Casimir bounds for Fe₆ as a sulfide-bridged octahedron

Site 1 is Fe²⁺ (s = 2); sites 2…6 are Fe³⁺ (s = 5/2). H = Σ J Sᵢ·Sⱼ over 12 bonds (model values, cm⁻¹):
J = 200 on 2–3, 2–4, 2–6, 3–4, 3–5, 4–5, 4–6, 5–6
J = 100 on 1–2, 1–3, 1–5, 1–6
Bound E₀, the lowest of its 38,880 energies, by splitting H into solvable pieces.

Bounds are rounded outwards (lower ones down, upper ones up). Gaps, the slack and its shares come from the printed numbers.

If H is a sum of pieces, E₀ is at least the sum of their lowest eigenvalues. S(A) sums the spins on the sites A, so S(A)² = Σ s(s+1) + 2Σ Sᵢ·Sⱼ. Two such spins of sizes a and b, coupled to c (written a ⊗ b → c), have S(A)·S(B) = [c(c+1) − a(a+1) − b(b+1)]/2. Images are under the 8 symmetries generated by (3 6) and (2 3)(5 6).

Minimizing each bond, E₀ ≥ −4×100×2×(5/2 + 1) − 8×200×(5/2)×(5/2 + 1) = −16800. That would need S₄·S(2,3,5,6) = −4×8.75 = −35, below its minimum −27.5.

A star is a site with some of its neighbours. A linear program shares the couplings among stars:
  100 S₂·S(1,3,4,6) ≥ −100×(5/2)×(19/2 + 1) = −2625; likewise S₃·S(1,2,4,5), S₅·S(1,3,4,6) and S₆·S(1,2,4,5)
  100 S₄·S(2,3,5,6) ≥ −100×(5/2)×(10 + 1) = −2750
Pairs in several pieces get their full J: 2×100 = 200 on 2–3, 2–4 (and pairs equivalent by symmetry). So E₀ ≥ −4×2625 − 2750 = −13250. No weights do better: ⟨Sᵢ·Sⱼ⟩ = −5 on 1–2, 1–3, 1–5, 1–6; −7.1875 on 2–3, 2–6, 3–5, 5–6; −6.875 on 2–4, 3–4, 4–5, 4–6 obeys all such inequalities at this energy. But it makes S(2,3,4)² = 26.25 + 2×(−7.1875 − 2×6.875) = −15.625, below its minimum 0.75.

Adding triangles:
  25 S(1,2,3)² ≥ 0; likewise S(1,2,6)², S(1,3,5)² and S(1,5,6)²
  25 S₂·S(3,6) ≥ −25×(5/2)×(5 + 1) = −375; likewise S₃·S(2,5), S₅·S(3,6) and S₆·S(2,5)
  50 S(2,3,4)² ≥ 50×(1/2)×(3/2) = 37.5; likewise S(2,4,6)², S(3,4,5)² and S(4,5,6)²
Pairs in several pieces get their full J: 2×50 = 100 on 1–2; 100 + 50 + 2×25 = 200 on 2–3; 2×100 = 200 on 2–4 (and pairs equivalent by symmetry). Subtract the squares' s(s+1) terms, 100×6 + 800×8.75 = 7600. So E₀ ≥ −4×375 + 4×37.5 − 7600 = −8950. Bicliques such as S(1,4)·S(2,3,5,6) gain nothing.

S(A)², S(B)² and S(A)·S(B) commute, so mixed pieces are solvable too, bonded or not:
  100 S(1,4)·S(2,3,5,6) + 69 S(2,3,5,6)² is least at 9/2 ⊗ 3 → 3/2: 100×(−16.5) + 69×12 = −822
  100 S₄·S(2,3,5,6) + 31 S(2,3,5,6)² is least at 5/2 ⊗ 4 → 3/2: 100×(−12.5) + 31×20 = −630
  −200 S₂·S₅ ≥ −200×(5/2)×(5/2) = −1250; likewise S₃·S₆
Pairs in several pieces get their full J: 138 + 62 = 200 on 2–3; 2×100 = 200 on 2–4; 138 + 62 − 200 = 0 on 2–5 (and pairs equivalent by symmetry). Subtract the squares' s(s+1) terms, 400×8.75 = 3500. So E₀ ≥ −822 − 630 − 2×1250 − 3500 = −7452.

Any state's mean energy bounds E₀ from above. A collinear state with 2, 5 down frustrates 1–3, 1–6, 3–4, 4–6 and gives −6×1250 − 2×500 + 2×500 + 2×1250 = −5000. In a coupled state Sᵢ acts as gᵢS(A) (projection theorem), with g = 1 at first. Joining A to B adds the energy K times the product S(A)·S(B), where K = Σ J gᵢgⱼ over the bonds between them:
  Align S(1,4) to 9/2: g = 4/9 for s = 2 and 5/9 for s = 5/2.
  Align S(2,5) to 5: g = 1/2.
  Align S(3,6) to 5: g = 1/2.
  S(2,5) with S(3,6), 5 ⊗ 5 → 4: product (20 − 30 − 30)/2 = −20, K = 4×200×(1/2)×(1/2) = 200, energy −4000; g scales by 1/2 and 1/2.
  S(1,4) with S(2,3,5,6), 9/2 ⊗ 4 → 1/2: product (0.75 − 24.75 − 20)/2 = −22, K = 4×100×(1/4)×(4/9) + 4×200×(1/4)×(5/9) = 1400/9, energy −30800/9.
So E₀ ≤ −4000 − 30800/9 = −66800/9, with S = 1/2.

method | certified E₀ | relative gap to −7431.6
12 bonds | ≥ −16800.0 | 126%
+ 66 stars | ≥ −13250.0 | 78%
+ 8 triangles | ≥ −8950.0 | 20%
+ 30 bicliques | ≥ −8950.0 | 20%
4 pieces as above | ≥ −7452.0 | 0.27%
best mixed pieces found (<0.1 s) | ≥ −7450.1 | 0.25%
SDP, ⟨O†O⟩ ≥ 0 for O linear in the spins (5 moments, <0.1 s) | ≥ −8749.6 | 18%
SDP, O quadratic (33 moments, <0.1 s) | ≥ −7442.7 | 0.15%
collinear | ≤ −5000.0 | 33%
coupled | ≤ −7422.2 | 0.13%
diagonalization (blocks ≤ 530, 0.3 s) | −7431.7 to −7431.6 | 0

Uncertified ⟨Sᵢ·Sⱼ⟩, averaged over images, in the ground state (coupled state in brackets): −2.39 (−2.44) on 1–2, −5.00 (−5.00) on 2–3, −3.10 (−3.06) on 2–4. The last split's slack, −7431.6 + 7452 = 20.4, divides among its pieces by how far their means in that state (from unrounded correlations) exceed their minima:
piece | mean | minimum | share with images
100 S₄·S(2,3,5,6) + 31 S(2,3,5,6)² | −618.1 | −630 | 58%
100 S(1,4)·S(2,3,5,6) + 69 S(2,3,5,6)² | −813.6 | −822 | 41%
−200 S₂·S₅ | −1250 | −1250 | 0%
Rounding makes the shares total 99%.

Diagonalization finds S = 1/2 for the ground state. It puts other total spins, led by 3/2, above −7388.2, so at least 43.4 cm⁻¹ higher.